The saturation field of a spin-(1, ½, ½) Heisenberg strip with three sites, two squares and one hexagon per cell

Each cell n ∈ ℤ has spins aₙ, bₙ and cₙ of lengths 1, ½ and ½ (ħ = 1), and

H = H₀ − h Sᶻ_total, with H₀ = Σₙ [aₙ·bₙ + aₙ·cₙ + aₙ·aₙ₊₁ + bₙ·cₙ₊₁ + cₙ·aₙ₊₂].

Bracket h_sat, the least h at which the polarized state is a ground state.

Upper bounds are rounded up.

The polarized state has ⟨H₀⟩ = 3 × 1/2 + 1 + 1/4 = 2.75 per cell. A magnon (one spin lowered by a step) of momentum k costs an eigenvalue of h + T, where the Hermitian matrix T has

T_aa = −3.5 + 2 cos k, T_bb = −1.5, T_cc = −2.5, T_ab = 0.5√2, T_ac = 0.5√2 (1 + e^(−2ik)), T_bc = 0.5 e^(ik).

With u = cos k, det(h + T) = h³ + 2uh² − 7.5h² − 2u²h − 8uh + 17h + 2u³ + 3u² + 6u − 11. This is h(h − 2)(h − 3.5) at k = 0 and (h − 2)(h² − 7.5h + 8) at k = π. Over all k, the largest root in h occurs at k = π. Below it a magnon lowers the energy, so h_sat ≥ h₁ = (15 + √97)/4 ≈ 6.21221.

For each spin let ν = s − Sᶻ and β = S⁺/√(2s). Then, summing the quadratic form over sites, H = const + β†(h + T)β + V, with

V = Σₙ [ν(aₙ)ν(bₙ) + ν(aₙ)ν(cₙ) + ν(aₙ)ν(aₙ₊₁) + ν(bₙ)ν(cₙ₊₁) + ν(cₙ)ν(aₙ₊₂) + (h − 3.5) ν(aₙ)(ν(aₙ) − 1)/2].

Every part is nonnegative at h₁, so h_sat = h₁ exactly.

For comparison, H is the sum of the translates of

K = a₂·b₂ + a₂·c₂ + a₂·a₃ + b₁·c₂ + c₁·a₃ − h[(1/2) (aᶻ₂ + aᶻ₃ + bᶻ₁ + bᶻ₂ + cᶻ₁ + cᶻ₂)],

whose polarized state lies below all its states with 1, 2, 3 and 4 magnons beyond h ≈ 6.4192, 5.412, 4.411 and 3.589 respectively (no larger number needs more than the highest of these), so h_sat ≤ 6.420. Adding to K the best terms that cancel between translates gives 6.21222.

With coupling g on cₙ·aₙ₊₂, the cluster b₁…c₃ confirms each h₁ as h_sat to 0.00001:

g | h₁ | reached at
−1 | 4.6612 | k = π
0.25 | 5.5057 | k = π
0.5 | 5.7255 | k = π
1.5 | 6.7538 | k = π
2 | 7.3395 | k = π
3 | 5 + √13 ≈ 8.6056 | k = π